Raising a 2-RDM bound without knowing the answer: the π electrons of thymine with its C8–O9 bond stretched to 1.60 Å

Thymine (C₅H₆N₂O₂, SMILES Cc1c[nH]c(=O)[nH]c1=O, with its heavy atoms numbered from the left), with its C8–O9 bond stretched from 1.21 to 1.60 Å. Bond lengths in Å: C2–C3 1.34; C5–O6 1.21. We keep 10 electrons in 8 localized RHF/6-31G orbitals, and freeze the other 56. Filled in the mean field: 1 = p(N4), 2 = p(N7), 3 = π(C5–O6), 4 = π(C2–C3), 5 = p(O9). Empty: 6 = p(C8), 7 = π*(C2–C3), 8 = π*(C5–O6).

H = Σ h_pq E_pq + ½ Σ (pq|rs)(E_pq E_rs − δ_qr E_ps), where E_pq = a_p†a_q + b_p†b_q, and a and b annihilate up and down electrons. Our bounds are for this finite model, defined by these rounded integrals, with h_pq = h_qp, (pq|rs) = (qp|rs) = (rs|pq) and all others zero. Repulsion integrals under 15 were replaced by their mean field. All energies are in millihartree.
h11 = −2871, h22 = −2946, h33 = −2707, h44 = −2526, h55 = −2362, h66 = −2378, h77 = −2194, h88 = −2512, h12 = −69, h13 = −73, h14 = −78, h15 = 16, h16 = 1, h17 = −79, h18 = −22, h23 = −71, h24 = −73, h25 = −36, h26 = 24, h27 = 29, h28 = −18, h34 = 19, h35 = 4, h36 = −19, h37 = 16, h38 = −132, h45 = −32, h46 = −99, h47 = 23, h48 = 29, h56 = −72, h57 = 1, h67 = −86, h68 = −12, h78 = 10
(11|11) = 577, (11|22) = 228, (11|33) = 253, (11|44) = 255, (11|55) = 131, (11|66) = 195, (11|77) = 320, (11|88) = 339, (22|22) = 565, (22|33) = 249, (22|44) = 220, (22|55) = 213, (22|66) = 357, (22|77) = 206, (22|88) = 334, (33|33) = 616, (33|44) = 151, (33|55) = 118, (33|66) = 164, (33|77) = 160, (33|88) = 477, (44|44) = 432, (44|55) = 186, (44|66) = 295, (44|77) = 432, (44|88) = 191, (55|55) = 660, (55|66) = 349, (55|77) = 166, (55|88) = 139, (66|66) = 502, (66|77) = 256, (66|88) = 211, (77|77) = 483, (77|88) = 206, (88|88) = 514
(17|17) = 42, (18|18) = 47, (26|26) = 60, (28|28) = 45, (38|38) = 129, (46|46) = 41, (47|47) = 119, (56|56) = 70, (67|67) = 15
(11|16) = 38, (11|17) = 86, (11|18) = −83, (11|28) = 26, (11|38) = 49, (11|47) = −51, (11|56) = 22, (11|57) = 16, (11|67) = 19, (11|78) = −38, (22|18) = 26, (22|26) = −89, (22|27) = −29, (22|28) = −79, (22|38) = 49, (22|46) = 35, (22|56) = 42, (22|68) = 40, (33|12) = 19, (33|17) = 25, (33|18) = 56, (33|26) = −29, (33|28) = 54, (33|36) = 19, (33|37) = −16, (33|38) = −114, (33|48) = −25, (44|17) = −44, (44|18) = −17, (44|26) = 25, (44|38) = 25, (44|46) = −45, (44|47) = 26, (44|48) = 22, (44|56) = 36, (44|67) = −27, (55|16) = −20, (55|24) = 16, (55|26) = 37, (55|28) = −19, (55|46) = 37, (55|47) = 26, (55|56) = −128, (55|57) = −33, (66|14) = −17, (66|16) = −29, (66|24) = 29, (66|25) = 16, (66|26) = 48, (66|28) = −41, (66|38) = 27, (66|45) = 24, (66|46) = 65, (66|47) = 49, (66|56) = 46, (77|14) = 20, (77|17) = −39, (77|18) = −34, (77|26) = 16, (77|27) = 19, (77|38) = 27, (77|45) = −18, (77|46) = −56, (77|47) = −24, (77|48) = 19, (77|56) = 29, (77|57) = 17, (77|67) = −16, (88|12) = 21, (88|13) = 17, (88|17) = 38, (88|18) = 48, (88|23) = 18, (88|26) = −44, (88|28) = 47, (88|38) = 24, (88|48) = −29, (88|56) = 22
(13|38) = 26, (14|47) = −29, (17|18) = −20, (23|38) = 24, (26|28) = 21, (47|67) = −35

We want a good lower bound on the energy E of the lowest singlet, and will compare with a trial state only at the end. The variational 2-RDM (two-electron reduced density matrix) lower bound, or bootstrap, is a semidefinite program. Its unknowns are the one- and two-body moments (expectation values), and it minimizes ⟨H⟩ under conditions that the true state meets. The moments that it finds, the minimizer, need not be those of any state. They can be taken real, and averaged over spin rotations. We start with the sum rules ⟨N⟩ = 10, ⟨E_pq N⟩ = 10⟨E_pq⟩ and ⟨S²⟩ = 0, and with ⟨O†O⟩ ≥ 0 for every O that removes two electrons (the P condition), adds two (Q) or moves one (G). At each step we try further conditions, going on to larger ones, up to a limit, if none gains much. We shortlist them by their results, and from that list keep the cheapest that gains at least two thirds as much as the best.

For orbital 1, say, α1 = a1†a1, β1 = b1†b1, α1′ = 1 − α1, n1 = E11, m1 = 2 − n1, S1 is its spin, and z1, s1 and d1 project on zero, single and double occupation. Numbers are computed in floating point unless they are called proved. Proved bounds are rounded outwards. Unproved energies and gains can be off by 1 in their last digit, as we round them so that they add up. Working uses the printed numbers, an expectation value given without working uses the unrounded moments, and a 0 may be a small number rounded.

Step 1. P, Q and G give −16020.502. We show a few of the moments, rounded, in units of 10⁻⁴.
moment | meaning | minimizer
n7 | electrons in π*(C2–C3) | 735
m4 | holes in π(C2–C3) | 686
n8 | electrons in π*(C5–O6) | 586
m4n7 | holes in π(C2–C3) times electrons in π*(C2–C3) | 1228
m3n8 | holes in π(C5–O6) times electrons in π*(C5–O6) | 822
m4n6 | holes in π(C2–C3) times electrons in p(C8) | 483
S5·S6 | spin correlation of p(O9) and p(C8) | −48
S5·S7 | spin correlation of p(O9) and π*(C2–C3) | −27
S2·S6 | spin correlation of p(N7) and p(C8) | −20
E74² | a pair from π(C2–C3) to π*(C2–C3) | −3225
E83² | a pair from π(C5–O6) to π*(C5–O6) | −2700
E65² | a pair from p(O9) to p(C8) | −1870

Erdahl's T1 condition is ⟨O†O + OO†⟩ ≥ 0 for any sum O of products of three annihilators. The three-body terms cancel. T2 is like T1, but for products of a creator followed by two annihilators. The negative eigenvalues of the whole T1 matrix, over spin orbitals, add up to −1786 in those units, with most weight on products of the orbitals 467 (10%), 147 (7%), 266 (5%) and 238 (4%). Those of T2 add up to −13073, led by 6†47 (2%), 4†47 (2%), 8†38 (1%) and 7†47 (1%).

To find the numbered tests, we scan thousands of simple inequalities at the minimizer, and pick a few that it breaks, favouring short ones with a large estimated gain.

(1) An odd number of electrons in p(N4), p(N7), π(C5–O6) and π*(C5–O6) leaves a net spin. With Y = m1 + m2 + m3 − n8 − 1 and T = S1 + S2 + S3 + S8, Y + 2Tz is odd, so its square is at least 1, and averaging over rotations gives 3Y² + 4T² ≥ 3.
⟨Y²⟩ = ⟨1 − m1 − m2 − m3 + 3 n8 + 2 z1 + 2 z2 + 2 z3 + 2 d8 + 2 m1m2 + 2 m1m3 − 2 m1n8 + 2 m2m3 − 2 m2n8 − 2 m3n8⟩ = 10000 − 199 − 267 − 444 + 3(586) + 2(84) + 2(117) + 2(195) + 2(266) + 2(149) + 2(81) − 2(309) + 2(110) − 2(375) − 2(822) = 9840
⟨T²⟩ = ⟨¾ s1 + ¾ s2 + ¾ s3 + ¾ s8 + 2 S1·S2 + 2 S1·S3 + 2 S1·S8 + 2 S2·S3 + 2 S2·S8 + 2 S3·S8⟩ = ¾(32) + ¾(33) + ¾(54) + ¾(54) + 2(6) + 2(0) + 2(−10) + 2(2) + 2(−7) + 2(−18) ≈ 76
⟨3Y² + 4T² − 3⟩ = 3(9840) + 4(76) − 30000 = −176, which is impossible.

(2) This tests the amplitude for moving an electron from π(C2–C3) to p(C8) with the T2 operators u = b4†a4a7, v = b6†a4a7 and w = b7†a4a6, writing (u,v) for ⟨u†v + vu†⟩.
(u,u) = ⟨α4β4′α7 + α4′β4α7′⟩ = ⟨½ m4 − z4 + ⅔ S4·S7⟩ = ½(686) − 322 + ⅔(−8) ≈ 15.7
(v,v) = ⟨α4β6′α7 + α4′β6α7′⟩ = ⟨½ n7 + ¼ m4n6 − ¼ m4n7 − ¼ n6n7 + ⅓ S4·S6 + ⅓ S4·S7 + ⅓ S6·S7⟩ = ½(735) + ¼(483) − ¼(1228) − ¼(391) + ⅓(−20) + ⅓(−8) + ⅓(−9) ≈ 71
(w,w) = ⟨α4α6β7′ + α4′α6′β7⟩ = ⟨½ n6 − ¼ m4n6 + ¼ m4n7 − ¼ n6n7 + ⅓ S4·S6 + ⅓ S4·S7 + ⅓ S6·S7⟩ = ½(580) − ¼(483) + ¼(1228) − ¼(391) + ⅓(−20) + ⅓(−8) + ⅓(−9) ≈ 366
(u,v) = ⟨b6†b4α4′ − b6†b4α7⟩ = ⟨½ E64m4 − ⅓ E64n7 − ⅙ E74E67⟩ = ½(−12) − ⅓(141) − ⅙(−40) ≈ −46
(u,w) = ⟨−a7†b7†b4a6⟩ = ⟨−½ E74E76⟩ = −½(58) = −29
(v,w) = ⟨−a7†b7†b6a6⟩ = ⟨−½ E76²⟩ = −½(210) = −105
For O = 4u + 3v + w, (O,O) = 16(15.7) + 9(71) + 366 + 24(−46) + 8(−29) + 6(−105) ≈ −710, which is impossible.

Braces limit O to some orbitals. Three sets in braces give the orbitals for each of O's three factors. Doublet or quartet limits O to that spin. We can ask that a few orbitals have a positive reduced density matrix, with only the electron numbers and spins that the other orbitals can complete. Its higher moments are new unknowns, shared with any other condition on those orbitals.
A condition's cost is its number of Lagrange multipliers: one for an equation or inequality, and r(r + 1)/2 for each spin block with r rows, which makes 6304 for P, Q and G. Its least eigenvalue is that of its matrix at the current minimizer, in the moments' units, with a row for each distinct product of operators. Its gain is the rise in the bound when we add it and solve again. A density matrix has a row for each allowed state. Higher moments are chosen to make the least eigenvalue as large as possible, even where kept conditions share them.
To search for good orbitals for a type of condition, we estimate the gains of many choices, solve with up to three of the most promising, and list the best. Other candidates may just take the orbitals of a numbered test. In all we solve with 10 conditions, and list 7.
condition | cost | least eigenvalue | gain
(1) alone | 1 | – | 0.019
(2) with any coefficients | 6 | −28 | 0.312
T2 on {1,2} | 39 | 3.8 | 0.000
T2 on {4,6,7}†{7}{4,6} | 99 | −40 | 0.592
density matrix of {4,6,7} | 105 | −4.2 | 1.579
quartet T1 on {1,2,4,6,7,8} | 210 | −21 | 0.166
density matrices of {1,4,7}, {2,6,8} and {4,6,7} | 315 | −4.6 | 2.757
We keep the density matrices of {1,4,7}, {2,6,8} and {4,6,7}, and the bound rises to −16017.745.

Step 2. From here on we mostly pick moments that have changed a lot, or that a test below depends on.
moment | meaning | last minimizer | minimizer
m4n6 | holes in π(C2–C3) times electrons in p(C8) | 483 | 243
n6n7 | electrons in p(C8) times electrons in π*(C2–C3) | 391 | 162
n6n8 | electrons in p(C8) times electrons in π*(C5–O6) | 440 | 251
E42 | an electron from p(N7) to π(C2–C3) | 41 | 82
E87 | an electron from π*(C2–C3) to π*(C5–O6) | 60 | 99

The negative eigenvalues of T1 add up to −1338, led by 467 (10%), 147 (9%), 238 (5%) and 567 (5%). Those of T2 add up to −8436, led by 8†47 (2%), 8†38 (2%), 8†78 (2%) and 8†68 (2%).

T2′ extends T2 by letting each of its two squares add its own single annihilators, on any of the same orbitals, to O.
We solve with 23 conditions, and list 12. From a long list like this one we also drop some at random, but never the best of all.
condition | cost | least eigenvalue | gain
quartet T1 on {1,3,4,6,7,8} | 210 | −23 | 0.186
quartet T2 on {4,6,7,8} | 300 | −49 | 0.271
density matrices of {1,7,8}, {2,4,6}, {4,7,8} and {6,7,8} | 420 | −4.0 | 1.027
density matrix of {1,4,7,8} | 902 | −1.2 | 1.041
quartet T1 | 1596 | −34 | 0.419
T2′ on {1,2,6,7,8}†{7,8}{1,3,8} | 2603 | −25 | 0.211
T1 on {4,6,8}{1,4,5,7}{2,4,6,7} | 2656 | −36 | 0.525
T2 on {1,2,3,6,7,8}†{1,8}{3,7,8} | 2676 | −25 | 0.303
T1 on {1,3,4,6,7,8} | 2695 | −34 | 0.827
T2 on {2,3,5,6,7,8}†{1,2,8}{6,7,8} | 6429 | −44 | 0.653
T1 on {1,2,7,8}{4,6,7,8}{3,4,5,6,7,8} | 6574 | −40 | 0.967
T1 on {1,2,3,4,6,7,8} | 6958 | −44 | 1.648
We keep T1 on {1,2,3,4,6,7,8}, and the bound rises to −16016.097.

Step 3.
moment | meaning | last minimizer | minimizer
n8 | electrons in π*(C5–O6) | 569 | 538
m1m3 | holes in p(N4) times holes in π(C5–O6) | 90 | 25
m3n7 | holes in π(C5–O6) times electrons in π*(C2–C3) | 213 | 118
E54 | an electron from π(C2–C3) to p(O9) | 104 | 109
E65 | an electron from p(O9) to p(C8) | 928 | 931

The negative eigenvalues of T1 add up to −628, led by 567 (14%), 568 (8%), 566 (6%) and 266 (6%). Those of T2 add up to −5673, led by 8†38 (2%), 2†56 (2%), 8†78 (2%) and 8†68 (2%).

(3) An odd number of electrons in p(N4), p(N7), π(C5–O6) and π*(C5–O6) leaves a net spin. With Y = m1 + m2 + m3 − n8 − 1 and T = S1 − S2 + S3 + S8, Y + 2Tz is odd, so 3Y² + 4T² ≥ 3.
⟨Y²⟩ = ⟨1 − m1 − m2 − m3 + 3 n8 + 2 z1 + 2 z2 + 2 z3 + 2 d8 + 2 m1m2 + 2 m1m3 − 2 m1n8 + 2 m2m3 − 2 m2n8 − 2 m3n8⟩ = 10000 − 132 − 212 − 426 + 3(538) + 2(53) + 2(87) + 2(190) + 2(241) + 2(41) + 2(25) − 2(177) + 2(25) − 2(193) − 2(797) = 9834
⟨T²⟩ = ⟨¾ s1 + ¾ s2 + ¾ s3 + ¾ s8 − 2 S1·S2 + 2 S1·S3 + 2 S1·S8 − 2 S2·S3 − 2 S2·S8 + 2 S3·S8⟩ = ¾(25) + ¾(38) + ¾(45) + ¾(55) − 2(4) + 2(−2) + 2(−8) − 2(−2) − 2(−5) + 2(−19) ≈ 70
⟨3Y² + 4T² − 3⟩ = 3(9834) + 4(70) − 30000 = −218, which is impossible.

We solve with 12 conditions, and list 10.
condition | cost | least eigenvalue | gain
(3) alone | 1 | – | 0.043
density matrix of {2,4,5,6} | 902 | −0.56 | 0.782
density matrix of {1,4,7,8} | 902 | −0.41 | 0.483
density matrix of {1,2,3,8} | 902 | −0.36 | 0.412
density matrices of {2,4,5,6} and {4,5,6,7} | 1804 | −0.72 | 1.229
T2 on {4,5,6,7} | 2380 | −15 | 0.158
T2 on {2,3,4,5,6,7,8}†{2,5,7}{6,7,8} | 8736 | −26 | 0.321
T2 on {2,5,6,7,8} | 9150 | −29 | 0.379
all of T1 | 15792 | −36 | 1.486
T2 on {2,4,5,6,7,8}†{2,4,6,7}{2,4,5,7,8} | 20961 | −34 | 0.836
We keep the density matrices of {2,4,5,6} and {4,5,6,7}, and the bound rises to −16014.868.

Step 4.
moment | meaning | last minimizer | minimizer
m5n7 | holes in p(O9) times electrons in π*(C2–C3) | 196 | 102
n6n7 | electrons in p(C8) times electrons in π*(C2–C3) | 170 | 100
S5·S7 | spin correlation of p(O9) and π*(C2–C3) | −33 | −15
E61 | an electron from p(N4) to p(C8) | 53 | 85
E62E82 | electrons from p(N7) to p(C8) and from p(N7) to π*(C5–O6) | −501 | −530

The negative eigenvalues of T1 add up to −270, led by 567 (12%), 568 (8%), 147 (6%) and 266 (6%). Those of T2 add up to −3696, led by 8†38 (3%), 8†28 (2%), 8†68 (2%) and 8†78 (2%).

We solve with 5 conditions, and list 4.
condition | cost | least eigenvalue | gain
density matrices of {1,2,4}, {1,2,6}, {1,2,8} and {6,7,8} | 420 | −0.90 | 0.124
density matrix of {1,4,7,8} | 902 | −0.39 | 0.397
all of T1 | 15792 | −15 | 0.668
T2 on {1,2,3,6,7,8} | 27531 | −30 | 0.851
We keep all of T1, and the bound rises to −16014.200.

Step 5.
moment | meaning | last minimizer | minimizer
n7 | electrons in π*(C2–C3) | 686 | 658
m3m4 | holes in π(C5–O6) times holes in π(C2–C3) | 103 | 137
m5n8 | holes in p(O9) times electrons in π*(C5–O6) | 103 | 73
E83 | an electron from π(C5–O6) to π*(C5–O6) | 585 | 588
E76² | a pair from p(C8) to π*(C2–C3) | 151 | 137

The negative eigenvalues of T2 add up to −2401, led by 8†38 (3%), 8†28 (3%), 8†68 (2%) and 8†18 (2%).

We solve with 5 conditions, and list 4.
condition | cost | least eigenvalue | gain
density matrix of {1,4,7,8} | 902 | −0.34 | 0.267
T2 on {1,2,3,6,8} | 9150 | −16 | 0.270
quartet T2 | 25200 | −21 | 0.843
T2 on {1,2,3,6,7,8} | 27531 | −24 | 0.680
We keep quartet T2, and the bound rises to −16013.357.

Step 6.
moment | meaning | last minimizer | minimizer
m2n7 | holes in p(N7) times electrons in π*(C2–C3) | 84 | 51
m5n8 | holes in p(O9) times electrons in π*(C5–O6) | 73 | 42
n7n8 | electrons in π*(C2–C3) times electrons in π*(C5–O6) | 206 | 155
E13E83 | electrons from π(C5–O6) to p(N4) and from π(C5–O6) to π*(C5–O6) | 24 | 20
E74E76 | electrons from π(C2–C3) to π*(C2–C3) and from p(C8) to π*(C2–C3) | 57 | 59

The whole T1 matrix has hardly any negative part. The negative eigenvalues of T2 add up to −457, led by 8†38 (8%), 8†88 (6%), 3†38 (6%) and 3†33 (4%).

We solve with 4 conditions, and list 3.
condition | cost | least eigenvalue | gain
density matrix of {2,3,6,8} | 902 | −0.15 | 0.167
quartet T1 | 1596 | 0 | 0.000
T2 on {1,2,3,6,7,8} | 27531 | −14 | 0.209
We keep the density matrix of {2,3,6,8}, and the bound rises to −16013.190.

We stop here, as the conditions' gains have become small next to their total so far.

How much is still missing? The bound has risen by 7.312, while the sum of T2's negative eigenvalues, in units of 10⁻⁴, has gone from −13073 to −399. But that sum can't see what T2 itself misses, so a small one doesn't mean a small gap. To know, we need an upper bound.
A configuration lists the number of electrons in each orbital. The upper bound comes from a trial state, here the lowest singlet eigenvector, at −16011.038. Its main configurations, with their weights rounded down, are 22222000 93.0%, 22202020 2.3%, 22022002 1.6%, 22220200 0.64%, 22221100 0.39%, 20222200 0.29%. So the gap was 9.464 and is now 2.152, with 77% of it closed.

These six additions cost 50971. Leaving out each addition in turn would lose 0.000, 0.000, 0.213, 0.354, 0.674 and 0.167. So T1 on {1,2,3,4,6,7,8}, for one, could now be dropped. For comparison, P, Q and G would leave 3.880 with all of T1 at a cost of 15792, or 0.290 with all of T2′ at a cost of 164856.

For the conditions that we kept, the Lagrange multipliers write H as a constant plus terms with nonnegative expectation values (a sum-of-squares certificate, too long to print). Rounding them and the trial state, checking in exact arithmetic and rounding the result outwards proves −16013.191 ≤ E ≤ −16011.037.
Evaluating the certificate in the trial state shows where the remaining gap is, rounded so as to add up: 0.087 in P, 0.228 in Q, 0.530 in G, 0.018 in the density matrices of {1,4,7}, {2,6,8} and {4,6,7}, 0.206 in the density matrices of {2,4,5,6} and {4,5,6,7}, 0.404 in all of T1, 0.510 in quartet T2 and 0.169 in the density matrix of {2,3,6,8}. The other condition has under 0.001.